Choosing moments to bound the energy of a 14-site piece of the square lattice in the attractive Hubbard model

The sites, with one orbital each, lie on a square grid:

 1   2   3
 4   5   6   7   8
 9  10      11  12
13  14

The 18 nearest-neighbour bonds are 1–2–3, 4–5–6–7–8, 9–10, 11–12, 13–14, 1–4, 2–5, 3–6, 4–9, 5–10, 7–11, 8–12, 9–13 and 10–14. The Hamiltonian is H = −t Σ hᵢⱼ + U Σ nᵢ↑nᵢ↓, where hᵢⱼ = Σσ (c†ᵢσ cⱼσ + h.c.) hops along a bond. Here t = 1 and U = −6, so energies are in units of t.

E₀ is the lowest energy of this finite lattice model with 14 electrons. Which of 11 families of constraints raise a lower bound on it most cheaply?

Bounds are rounded outwards (lower ones down, upper ones up). Unless stated otherwise, gaps and percentages come from the printed numbers.

The one-electron levels are ±2.832, ±2.179, ±1.832, ±1.138, ±0.632, ±0.426 and 0 (twice), so 14 free electrons leave an open shell, with two in the two orbitals at 0, at a total of −18.08. With the interaction, the best determinant found gives E₀ ≤ −47.573, and a matrix-product state of bond dimension 200 gives E₀ ≤ −48.723. Their difference, 1.150, serves as the correlation energy.

A ground state makes the matrix ⟨A†B⟩ positive semidefinite for A, B in any list of operators, and has ⟨A†(Σnᵢ − 14)⟩ = 0, so the least ⟨H⟩ under these conditions is a lower bound. The first list has 1, cᵢσ, nᵢ, nᵢ↑nᵢ↓, cᵢ↑cᵢ↓, the spins Sᵢ and their adjoints. Averaging over spin rotations, particle–hole conjugation and the symmetry (8↔11) leaves 371 unknown moments, and the bound is −60.078, which up to rounding is the free value plus U for seven pairs. No state has the optimal moments found. They make site 10 empty, single and double with probabilities p₀ = 0.500, p₁ = 0.000 and p₂ = 0.500, for which Cauchy–Schwarz limits √(⟨h₅,₁₀⟩² + ⟨h₉,₁₀⟩² + ⟨h₁₀,₁₄⟩²) to √(8p₁)(√p₀ + √p₂) = 0.00, yet they have √(1.379² + 0.343² + 1.118²) = 1.81.

At site 2 the equations of motion are
  [c₂↑, H] = −c₁↑ − c₃↑ − c₅↑ − 6n₂↓c₂↑,
  [n₂↓c₂↑, H] = −6n₂↓c₂↑ − (n₂↓c₁↑ − S⁻₂c₁↓ + c†₁↓c₂↑c₂↓) − (n₂↓c₃↑ − S⁻₂c₃↓ + c†₃↓c₂↑c₂↓) − (n₂↓c₅↑ − S⁻₂c₅↓ + c†₅↓c₂↑c₂↓).
They suggest some of these 11 candidates, each taken together with adjoints, spin-rotated images and i ↔ j:
- Hubbard operators: nᵢ↓cᵢ↑ on the 14 sites
- bond hops: c†ᵢσ cⱼσ′ on the 18 bonds
- bond pairs: cᵢσ cⱼσ′ on the 18 bonds
- spin-dressed electrons: Sᶻᵢcⱼ↑ + S⁻ᵢcⱼ↓ on the 18 bonds
- charge-dressed electrons: nᵢcⱼ↑ on the 18 bonds
- pair-dressed holes: c†ⱼ↓cᵢ↑cᵢ↓ on the 18 bonds
- electron triples: cᵢ↑cᵢ↓cⱼ↑ on the 18 bonds
- spin-dressed Hubbard operators: Sᶻᵢ(nⱼ↓ − ½)cⱼ↑ + S⁻ᵢ(nⱼ↑ − ½)cⱼ↓ on the 18 bonds
- distant charge dressings: nᵢcₖ↑ on the 21 pairs i, k two bonds apart
- two-site density matrices: ρ ⪰ 0 on the 18 bonds
- three-site density matrices: ρ ⪰ 0 on the 31 connected triples

Each round tries every candidate left. The table gives the share of the remaining gap that it closes, and in brackets the moments that it adds. Of those that close at least 2% and a third of the round's largest share, the best per added moment is kept. A row ends when its family is kept, and too large means over 3500 moments. Nothing tried in round 6 reaches 2%, so we stop there. Figures for sets whose bounds aren't printed use unrounded values.

candidate | round 1 | round 2 | round 3 | round 4 | round 5 | round 6
Hubbard operators | 84% (115) | 77% (99)
bond hops | 66% (632) | 56% (632) | 0% (632) | 9% (489) | 6% (489) | 0.5% (489)
bond pairs | 0% (246) | 13% (246) | 0% (246) | <0.1% (188) | 1% (188) | 0% (188)
spin-dressed electrons | 44% (411) | 21% (395) | 9% (573) | 25% (432) | 21% (808) | too large
charge-dressed electrons | 0% (411) | 15% (395) | 15% (573) | 25% (432) | 49% (808)
pair-dressed holes | 0% (368) | 16% (368) | 12% (546) | 31% (432)
electron triples | 0% (289) | 10% (273) | 0% (273) | 0.1% (188) | 6% (188) | 0% (188)
spin-dressed Hubbard operators | 17% (467) | 40% (451) | 12% (573) | 19% (432) | 10% (808) | too large
distant charge dressings | 0% (552) | 8% (552) | 14% (766) | 8% (710) | 12% (1179) | too large
two-site density matrices | 29% (16)
three-site density matrices | 65% (1017) | 50% (1001) | 26% (962)

round | added | moments | largest block | seconds for the kept set | E₀ ≥ | gap/correlation energy
1 | two-site density matrices | 387 | 14 | 0.3 | −56.755 | 698%
2 | Hubbard operators | 486 | 26 | 0.3 | −50.576 | 161%
3 | three-site density matrices | 1448 | 26 | 2.8 | −50.097 | 119%
4 | pair-dressed holes | 1880 | 58 | 3.5 | −49.670 | 82%
5 | charge-dressed electrons | 2688 | 90 | 8.7 | −49.208 | 42%

The pair-dressed holes work together with the two-site density matrices: they raise the bound by under 0.001 in round 1, but by 1.269 in round 2. Once the Hubbard operators are in, the gain from bond hops falls from 4.489 to under 0.001. Leaving one family out of the final set multiplies its gap by 1.00 (two-site density matrices), 3.8 (Hubbard operators), 1.19 (three-site density matrices), 2.1 (pair-dressed holes) and 1.95 (charge-dressed electrons).

Here are some uncertified moments of the optima found, beside the symmetry-averaged trial state's. Some spin correlations are left out.

moment | round 1 | round 2 | round 5 | trial state
⟨n₁↑n₁↓⟩ | 0.466 | 0.448 | 0.442 | 0.445
⟨n₂↑n₂↓⟩ | 0.466 | 0.434 | 0.429 | 0.433
⟨n₃↑n₃↓⟩ | 0.466 | 0.450 | 0.444 | 0.446
⟨n₄↑n₄↓⟩ | 0.466 | 0.434 | 0.427 | 0.431
⟨n₅↑n₅↓⟩ | 0.473 | 0.427 | 0.417 | 0.423
⟨n₆↑n₆↓⟩ | 0.466 | 0.431 | 0.426 | 0.430
⟨n₇↑n₇↓⟩ | 0.466 | 0.431 | 0.430 | 0.435
⟨h₁₂⟩ | 1.004 | 0.808 | 0.784 | 0.745
⟨h₁₄⟩ | 1.004 | 0.808 | 0.761 | 0.703
⟨h₂₃⟩ | 1.004 | 0.802 | 0.749 | 0.680
⟨h₂₅⟩ | 0.896 | 0.593 | 0.502 | 0.472
⟨h₃₆⟩ | 1.004 | 0.786 | 0.750 | 0.743
⟨h₄₅⟩ | 0.889 | 0.625 | 0.569 | 0.547
⟨h₄₉⟩ | 1.004 | 0.761 | 0.749 | 0.662
⟨S₁·S₂⟩ | – | – | −0.043 | −0.037
⟨S₁·S₄⟩ | – | – | −0.041 | −0.035
⟨S₂·S₃⟩ | – | – | −0.040 | −0.033
⟨S₂·S₅⟩ | – | – | −0.020 | −0.019
⟨S₃·S₆⟩ | – | – | −0.040 | −0.037
⟨S₄·S₅⟩ | – | – | −0.027 | −0.024

With the multipliers checked in interval arithmetic, the families kept give −49.208 ≤ E₀ ≤ −48.723. For other values of U, here is the bracket with the first list and Hubbard operators, and the share of it that one more family closes.

U | −8 | −2 | 1 | 2 | 4 | 8 | 16
E₀ ≤ | −61.366 | −26.440 | −14.984 | −12.440 | −8.863 | −5.366 | −2.900
E₀ ≥ | −63.161 | −27.433 | −15.448 | −13.433 | −10.546 | −7.161 | −4.174
bond hops | 0% | 0% | 0% | 0% | 0% | 0% | 0%
bond pairs | 0% | 0% | 0% | 0% | 0% | 0% | 0%
spin-dressed electrons | 9% | 10% | 52% | 55% | 55% | 57% | 60%
charge-dressed electrons | 16% | 10% | 6% | 7% | 9% | 13% | 15%
pair-dressed holes | 13% | 7% | 3% | 4% | 4% | 3% | 2%
electron triples | 0% | 0% | 0% | 0% | 0% | 0% | 0%
spin-dressed Hubbard operators | 11% | 10% | 7% | 10% | 18% | 37% | 58%
distant charge dressings | 12% | 20% | 20% | 14% | 8% | 3% | 1%
two-site density matrices | 0% | 0% | 0% | 0% | 0% | 0% | 0%
three-site density matrices | 28% | 20% | 20% | 20% | 23% | 28% | 33%